Blume–Emery–Griffiths model on the garnet lattice, with J₁, J₂, K₁, h and D

The infinite garnet lattice has sites (0,2,−3), (−1,0,−2), (3,0,−2), (0,−2,−1), (2,−3,0), (−2,−1,0), (2,1,0), (−2,3,0), (0,2,1), (−3,0,2), (1,0,2), (0,−2,3), repeated with periods (4,4,4), (4,−4,4) and (−4,4,4), with metric R² = x² + y² + z². Each site has a spin S = 0 or ±1, and H = Σ J SᵢSⱼ + Σ K Sᵢ²Sⱼ² + Σ D Sᵢ² − Σ h Sᵢ, counting each pair once, with couplings labelled by symmetry class.

class | R² | example | pairs per site
1 | 6 | (2,1,0) to (0,2,1) | 2
2 | 14 | (−2,−1,0) to (0,2,1) | 4

Bound the ground-state energy per site, E₀, for (J₁, J₂, K₁, h, D) = (−3, −1, 1, 1, 6), (3, 2, 1, 2, 3) and (12, −4, 13, 20, 23).

With spatial averages M = ⟨S⟩, Q = ⟨S²⟩, C = ⟨SᵢSⱼ⟩ and X = ⟨Sᵢ²Sⱼ²⟩, the energy per site is E = 2J₁C₁ + 4J₂C₂ + 2K₁X₁ − hM + DQ. An inequality that holds in every state of a small cluster can be averaged over all the cluster's symmetry images. That makes it a linear constraint on these moments in any configuration, periodic or not. Below, a, b, c, … are the values on a cluster's sites, in order, and brackets give the classes of their pairs. Each step adds a constraint that the last optimum violates, and minimizes E again. The steps were picked from a wider search, with the final certificate known.

For (−3, −1, 1, 1, 6), E = −M + 6Q − 6C₁ − 4C₂ + 2X₁. Term by term, E ≥ −11 at the moments (M, Q, C₁, C₂, X₁) = (1, 0, 1, 1, 0).
On the site a (2,1,0), the integer N = a has ⟨N⟩ = M and ⟨N²⟩ = Q, so N(N−1) ≥ 0 gives L₁ = −M + Q ≥ 0. It was −1 at the last optimum; now linear programming gives E ≥ −10 at (0, 0, 1, 1, 0).
On (2,1,0), (0,2,1) [in class 1], (a−b)(a−b−1) ≥ 0 gives L₂ = Q − C₁ ≥ 0. It was −1; now E ≥ −5 at (1, 1, 1, 1, 0).
On the sites of L₂, −ab + a²b² ≥ 0 in all 3² states, so L₃ = −C₁ + X₁ ≥ 0. It was −1; now E ≥ −4 at (0, 0, 0, 1, 0).
On (−2,−1,0), (0,2,1) [in class 2], (a−b)(a−b−1) ≥ 0 gives L₄ = Q − C₂ ≥ 0. It was −1; now E ≥ −3 at (1, 1, 1, 1, 1).
The certificate is E + 3 = L₁ + 4L₂ + 2L₃ + L₄ + 3(1 − C₂), in which no term is negative. From above, a search of periodic cells suggests S = +1 everywhere. Per cell SᵢSⱼ sums to 24 over 24 and 48 over 48 pairs, which matches the optimum, so E₀ = −3.
Relative to the ordering energy (a uniformly random configuration’s energy minus this one’s), 44/9 + 3 = 71/9, the gap went 101%, 89%, 25%, 13%, 0, and dropping one constraint reopens it to 13% (L₂), 25% (L₃) or 13% (L₄). Dropping just L₁ costs nothing. For general couplings the multipliers are h on L₁, −2J₁ − 2K₁ on L₂, 2K₁ on L₃, 2J₁ + 2K₁ − h + D on L₄ and h − 2J₁ − 4J₂ − 2K₁ − D on (1 − C₂). Varying h alone, the proof holds for 0 ≤ h ≤ 2.

For (3, 2, 1, 2, 3), E = −2M + 3Q + 6C₁ + 8C₂ + 2X₁. With L₁ to L₄, E ≥ −14 at (0, 0, −1, −1, 0).
On the sites of L₄, (a+b)(a+b−1) ≥ 0 gives L₅ = −M + Q + C₂ ≥ 0. It was −1; now E ≥ −12 at (−1, 0, −1, −1, 0).
On the sites of L₄, (a+b)(a+b+1) ≥ 0 gives L₆ = M + Q + C₂ ≥ 0. It was −2; now E ≥ −11 at (0, 1, −1, −1, 0).
On the sites of L₂, −a² − b² + a²b² ≥ −1 in all 3² states, so L₇ = 1 − 2Q + X₁ ≥ 0. It was −1; now E ≥ −9 at (0, 1, −1, −1, 1).
On the triangle a (−2,−1,0), b (0,2,1), c (1,0,2) [bc in class 1; ab, ac in 2], (a+b+c)(a+b+c−1) ≥ 0 gives L₈ = −3M + 3Q + 2C₁ + 4C₂ ≥ 0. It was −3; now E ≥ −69/14 at (−5/14, 1/2, −1, −1/7, 0).
On the sites of L₂, ab + a²b² ≥ 0 in all 3² states, so L₉ = C₁ + X₁ ≥ 0. It was −1; now E ≥ −33/7 at (−3/7, 1, −1, −4/7, 1).
On the sites of L₈, (a+b+c)(a+b+c+1) ≥ 0 gives L₁₀ = 3M + 3Q + 2C₁ + 4C₂ ≥ 0. It was −18/7; now E ≥ −3 at (0, 1, −1, −1/4, 1).
On (2,1,0), (0,2,1), (1,0,2) [all pairs in class 1], (a+b+c)(a+b+c−1) ≥ 0 gives L₁₁ = −M + Q + 2C₁ ≥ 0. It was −1; now E ≥ −2 at (0, 2/3, −1/3, −1/3, 1/3).
The certificate is E + 2 = 2L₇ + (7/6)L₈ + (5/6)L₁₀ + L₁₁. Take S = −1 where x ≡ 2 mod 4; S = +1 for 0; otherwise S = 0 (12-site cell). Per cell SᵢSⱼ sums to −8 over 24 and −16 over 48 pairs, which matches the optimum, so E₀ = −2.
Relative to the ordering energy, 26/9 + 2 = 44/9, the gap went 245%, 205%, 184%, 143%, 60%, 56%, 20%, 0, and dropping one constraint reopens it to 20% (L₇), 36% (L₈), 34% (L₁₀) or 20% (L₁₁). For general couplings the multipliers are (2J₁ + 4J₂ − 2K₁ − 2D)/3 on L₇, (10J₂ + 4K₁ + 3h + D − 4J₁)/18 on L₈, (8K₁ + 2D − 2J₁ − 4J₂)/3 on L₉, (4J₁ + 8J₂ − 4K₁ − 3h − D)/18 on L₁₀ and (4J₁ − J₂ − 4K₁ − D)/3 on L₁₁. Varying D alone, the proof holds for 3 ≤ D ≤ 6. Above 6 the structure is beaten by S = 0 everywhere, with moments (0, 0, 0, 0, 0).

For (12, −4, 13, 20, 23), E = −20M + 23Q + 24C₁ − 16C₂ + 26X₁. With L₁ to L₁₁, E ≥ −13/2 at (1/2, 1/2, 0, 1/2, 0).
On the sites of L₈, (b+c−a)(b+c−a−1) ≥ 0 gives L₁₂ = −M + 3Q + 2C₁ − 4C₂ ≥ 0. It was −1; now E ≥ −5/2 at (1/2, 1/2, 0, 1/4, 0).
On the sites of L₁₁, (a+b+c−1)(a+b+c−2) ≥ 0 gives L₁₃ = 2 − 9M + 3Q + 6C₁ ≥ 0. It was −1; now E ≥ −5/3 at (1/3, 1/3, 0, 1/6, 0).
The certificate is E + 5/3 = 3L₁ + (11/2)L₁₁ + 4L₁₂ + (5/6)L₁₃ + 26X₁. Take S = +1 where 2x + y + z ≡ 1, 3 mod 8; otherwise S = 0 (12-site cell). Per cell SᵢSⱼ sums to 0 over 24 and 8 over 48 pairs, which matches the optimum, so E₀ = −5/3.
Relative to the ordering energy, 242/9 + 5/3 = 257/9, the gap went 17%, 2.9%, 0, and dropping one constraint reopens it to 9.3% (L₁₂) or 2.9% (L₁₃). Dropping just L₁ or L₁₁ costs nothing. As C₂ = 1/6 + (1/2)L₁ + (1/2)L₁₁ − (1/4)L₁₂ − (1/12)L₁₃, any configuration within ε of E₀ has 1/6 − (1/10)ε ≤ C₂ ≤ 1/6 + (1/6)ε.

The searches whose results were kept took 0.4 s.